Freezing one spin at a time: a lower bound for a 12-site piece of the triangular lattice in the Hubbard model

The sites, with one orbital each, lie on a triangular grid:

     1
   2   3
 4       5   6   7
   8   9      10  11
    12

The 16 nearest-neighbour bonds are 1–2–3, 5–6–7, 8–9, 10–11, 1–3, 2–4, 3–5, 4–8, 5–9, 6–10, 7–10, 7–11, 8–12 and 9–12. The Hamiltonian is H = −t Σ hᵢⱼ + U Σ nᵢ↑nᵢ↓, where hᵢⱼ = Σσ (c†ᵢσ cⱼσ + h.c.) hops along a bond. Here t = 1 and U = 2, so energies are in units of t.

We bound E₀, the lowest energy of this finite lattice model with eight electrons, from below using only 12×12 matrices.

Bounds are rounded outwards (lower ones down, upper ones up), unless marked “about”. Gaps and percentages come from the printed numbers.

The one-electron levels are −2.760, −2.466, −2, −1.154, −0.282, 0.342, 1 (three times), 1.379, 1.744 and 2.198, so eight free electrons close a shell below a gap of 0.872. Minimizing the one-body part and the interaction separately gives about −16.76. From above, the best determinant found gives −14.016 and a Lanczos vector of spin 0 over 245,025 determinants gives E₀ ≤ −14.475, a correlation energy of 0.459.

Every multiplet has a state with four electrons of each spin. Write H = H↑ + H↓, where H↑ has the up spins' one-body terms and half of the interaction. The down electrons don't move in H↑ (a Falicov–Kimball model), so its minimum is found by freezing them on four sites, raising those by 1, and filling the lowest four levels. H↓ has the same minimum. There are 495 patterns, in 211 symmetry classes, and all were bounded in interval arithmetic in <0.01 s. These are the lowest eight and the highest two. A bond is cut if just one of its ends holds a frozen electron.

frozen on | equivalent patterns | bonds cut | moving electrons there | energy ≥
{1, 6, 11, 12} | 1 | 9 | 0.65 | −7.5535
{1, 7, 11, 12} | 2 | 7 | 0.69 | −7.5086
{1, 4, 11, 12} | 1 | 8 | 0.69 | −7.5046
{1, 4, 6, 11} | 2 | 9 | 0.72 | −7.4825
{1, 6, 7, 12} | 2 | 8 | 0.72 | −7.4739
{1, 6, 7, 11} | 4 | 6 | 0.76 | −7.4665
{1, 4, 6, 12} | 1 | 9 | 0.74 | −7.4551
{1, 4, 7, 11} | 4 | 7 | 0.74 | −7.4507
{2, 3, 5, 9} | 2 | 6 | 1.16 | −6.9914
{2, 3, 5, 8} | 2 | 8 | 1.16 | −6.9836

With {1, 6, 11, 12} frozen, the filled levels are −2.522, −2.219, −1.732 and −1.080, and the next is 0.206. Before rounding, the filled levels add up to the table's first energy, so E₀ ≥ 2×(−7.5535) = −15.1070. That closes 72% of the distance from −16.76 to the upper bound and leaves 138% of the correlation energy.

Nothing yet makes the frozen and the moving electrons share one density, as the two spins do at Sᶻ = 0 in any multiplet. Adding Σ wᵢ(nᵢ↑ − nᵢ↓) to H↑ and subtracting it from H↓ leaves H unchanged, and keeps the halves mirror images. A moving electron now pays wᵢ and a frozen one −wᵢ. The table gives mean densities per spin and site for the pattern above, each rounded on its own, and tuned values of w, with w₁ = 0.

equivalent sites | frozen | moving | trial state | w
1, 12 | 1 | 0.16 | 0.29 | 0
2, 8 | 0 | 0.45 | 0.37 | 0.1
3, 9 | 0 | 0.42 | 0.36 | 0.08
4 | 0 | 0.40 | 0.34 | −0.02
5 | 0 | 0.49 | 0.42 | 0.12
6 | 1 | 0.18 | 0.30 | −0.01
7, 10 | 0 | 0.36 | 0.31 | 0.02
11 | 1 | 0.15 | 0.27 | −0.05

lowest patterns now | bonds cut | filled levels' sum ≥ | Σw over the pattern | energy ≥
{1, 3, 7, 8} | 9 | −7.0891 | 0.2 | −7.2891
{1, 3, 7, 9} | 9 | −7.1090 | 0.18 | −7.2890
{1, 5, 7, 8} | 11 | −7.0479 | 0.24 | −7.2879
{3, 4, 7, 9} | 11 | −7.1257 | 0.16 | −7.2857
{2, 5, 7, 8} | 12 | −6.9445 | 0.34 | −7.2845
{1, 6, 7, 12} | 8 | −7.2744 | 0.01 | −7.2844

So E₀ ≥ 2×(−7.2891) = −14.5782, and the gap shrinks by 84%, to 22% of the correlation energy. For other U and electron numbers N the same steps give:

U | N | a lowest pattern at w = 0 | bonds cut | E₀ ≥ | with tuned w | E₀ ≤ (determinant)
−4 | 8 | {2, 5, 7, 8} | 12 | −25.467 | −25.047 | −22.974
0.5 | 8 | {1, 6, 11, 12} | 9 | −16.271 | −16.120 | −16.069
4 | 8 | {1, 6, 11, 12} | 9 | −14.035 | −13.267 | −11.483
8 | 8 | {1, 6, 11, 12} | 9 | −12.774 | −11.988 | −8.466
16 | 8 | {1, 7, 11, 12} | 7 | −11.708 | −11.048 | −7.000
2 | 2 | {4} | 2 | −5.490 | −5.403 | −5.326
2 | 4 | {1, 2} | 3 | −10.200 | −9.917 | −9.691
2 | 6 | {4, 5, 11} | 7 | −13.827 | −13.194 | −12.837
2 | 10 | {1, 2, 7, 10, 12} | 9 | −14.326 | −13.974 | −13.051
2 | 12 | {2, 3, 7, 8, 9, 10} | 12 | −12.574 | −11.476 | −10.345
2 | 14 | {1, 2, 3, 6, 8, 9, 12} | 7 | −8.603 | −8.243 | −6.873